Bounds from closed walks for the Hubbard model on the square lattice with flux π at n = 1

Spin-½ electrons move on an infinite two-dimensional lattice with sites A and B in each cell. Each cell's bonds, with the far end's cell offset in brackets, are of two types:
  α: A–B, B–A(1,0), with t = 1
  β: A–A(0,1), with t = 1; B–B(0,1), with t = −1
Each site has four bonds.

  H = −Σ_bonds t T_ij + Σ_sites U d_i,

with T_ij = Σ_σ (c†_iσ c_jσ + h.c.), n_i = n_i↑ + n_i↓ and d_i = n_i↑ n_i↓. Here U = 2. There is n = 1 electron per site, and e is the ground-state energy per site. What do closed walks prove about e and ⟨d⟩?

Bounds are rounded outwards (lower ones down, upper ones up). Gaps come from the printed bounds.

The Langer–Mattis bound. The lattice is bipartite, so averaging over particle–hole conjugation makes every ⟨n_iσ⟩ = ½. Then b_iσ = (2n_i,−σ − 1)c_iσ has {b, b†} = 1 and ⟨{c, b†}⟩ = 0, so c and b obey Pauli's principle as two orbitals would. Since d = (c†b + b†c)/4 + n_σ/2, H is quadratic in them apart from U/4 per site, and a level ε of the hopping matrix gives the block [[ε, 0.25], [0.25, 0]] for each spin. Filling the negative levels gives
  e ≥ 0.5 − avg √(ε² + 0.25),
where avg is the mean over that matrix's spectrum. The Fermi sea in a staggered magnetic field ±Δ has ⟨d_i⟩ = ¼ − m_i², m_i being its staggered shift of ⟨n_i↑⟩. With |U|m² ≥ 2Δm − Δ²/|U|,
  e ≤ 0.5 + Δ²/2 − avg √(ε² + Δ²).

At wave vector k the levels solve ε² − 4 − 2 cos k₁ − 2 cos 2k₂ = 0. Let w count the walks of j steps to each site, weighted by the product of their t. Then Σw², averaged over the start, is M_2j = avg ε^2j.
  From A (and likewise B), by j:
    1: 1 on B(−1,0), A(0,−1), B, A(0,1). Σw² = 4.
    2: 4 on A; 1 on A(−1,0), A(0,−2), A(0,2), A(1,0). Σw² = 20.
    3: 5 on B(−1,0), A(0,−1), B, A(0,1); 1 on B(−2,0), B(−1,−2), A(−1,−1), A(−1,1), B(−1,2), A(0,−3), B(0,−2), B(0,2), A(0,3), A(1,−1), B(1,0), A(1,1). Σw² = 112.
    4: 20 on A; 8 on A(−1,0), A(0,−2), A(0,2), A(1,0); 2 on A(−1,−2), A(−1,2), A(1,−2), A(1,2); 1 on A(−2,0), A(0,−4), A(0,4), A(2,0). Σw² = 676.
    5: 28 on 4 sites; 10 on 8 sites; 9 on 4 sites; 2 on 8 sites; 1 on 12 sites. Σw² = 4304.
    6: 112 on A; 57 on 4 sites; 24 on 4 sites; 12 on 4 sites; 3 on 8 sites; 1 on 4 sites. Σw² = 28496.
So M_2 = 4, M_4 = 20, M_6 = 112, M_8 = 676, M_10 = 4304 and M_12 = 28496.

In x = ε², the square root has negative even derivatives and positive odd ones. So Gauss's quadrature overestimates its mean, and Radau's, with an extra node at x = 0, underestimates it.
  One Gauss node, at M_2: e ≥ 0.5 − √(4 + 0.25) ≥ −1.5616.
  One Radau node, at M_4/M_2 = 5 with weight M_2²/M_4 = 0.8, and Δ = 0.3: 0.5 + 0.045 − (0.2) × 0.3 − (0.8)√(5 + 0.09) gives e ≤ −1.3198.
More nodes are zeros of the orthogonal polynomials P_(j+1) = εP_j − a_j P_(j−1), with a_j = 4, 1, 3, 5/3, 7/3, 57/35. Each sum is of weight × square root, and its bound is certified from unrounded values.
  Gauss, to M_6: x² − 8x + 12 = 0 at 2.00000 and 6.00000; 0.50000 × 1.50000 + 0.50000 × 2.50000 ≈ 2.00000, so e ≥ −1.5000.
  Radau, to M_8, Δ = 0.15: 3x² − 29x + 61 = 0 at 3.09328 and 6.57338; 0.08197 × 0.15000 + 0.58463 × 1.76516 + 0.33340 × 2.56824 ≈ 1.90051, so e ≤ −1.3892.
  Gauss, to M_10: x³ − 12x² + 39x − 28 = 0 at 1.00000, 4.00000 and 7.00000; 0.22222 × 1.11803 + 0.55556 × 2.06155 + 0.22222 × 2.69258 ≈ 1.99211, so e ≥ −1.4922.
  Radau, to M_12, Δ = 0.09: 35x³ − 477x² + 1916x − 2139 = 0 at 1.860494, 4.552314 and 7.215764; 0.044413 × 0.090000 + 0.299485 × 1.366965 + 0.484884 × 2.135513 + 0.171218 × 2.687725 ≈ 1.909046, so e ≤ −1.4049.
Walks of 16 steps give −1.4906 ≤ e ≤ −1.4104, and of 24 steps give −1.4900 ≤ e ≤ −1.4141, and of 32 steps give −1.4899 ≤ e ≤ −1.4152, in <0.1 s. By Radau's rule the lower formula is at most −1.4898.

Anderson's bound instead spreads one cell of H − μN over equivalent terms of an operator h on the sites A00 B00 A01 B01 B02 A11, numbered from 1, and takes its lowest level over all particle numbers. Symmetries may change signs of c, so within a type a hopping on a bond of opposite t counts with a minus sign. Sites are named by position, so B10 is site B of cell (1,0). The best weights, at μ = 1, round to
  h = −T_34 − T_46 + T_24 + T_45 + 4 d_4 − 2 n_4.
With 0, 1, 2, … electrons the lowest levels are about 0.00, −3.24, −5.123, −5.123, −5.123, −5.123, −5.123, −5.123, −5.123, −5.123, −5.123, −3.24, 0.00. The proved minimum gives e ≥ [−5.1232 + 1 × 2]/2 = −1.5616.
Below, U varies, and the best bounds' gap is relative to |upper bound|.
U | Langer–Mattis | cluster | upper bound | gap
0.5 | −1.7964 | −1.8790 | −1.7900 | 0.36%
1 | −1.6856 | −1.7656 | −1.6651 | 1.2%
2 | −1.4899 | −1.5616 | −1.4152 | 5.3%
4 | −1.1846 | −1.2361 | −0.9352 | 27%
8 | −0.8053 | −0.8034 | −0.4921 | 63%
The cluster is better at U = 8. At large U the two formulas tend to −8/|U| and −4/|U|.

Thus, at U = 2, −1.4899 ≤ e ≤ −1.4152. The lower bound comes from walks of 32 steps, by a separate certificate that is not shown. Since e is concave in U with slope ⟨d⟩, the chord to U = 4 gives ⟨d⟩ ≥ (−1.1846 + 1.4152)/2 ≥ 0.115, and that to U = 0 gives ⟨d⟩ ≤ (−1.4152 + 1.9166)/2 ≤ 0.251, no better than the obvious ¼. The bound −1.9166 at U = 0 is from the same Gauss rule. Uncertified, the lower formula's slope is 0.180, and a mean-field state with about the energy of the upper bound has 0.250.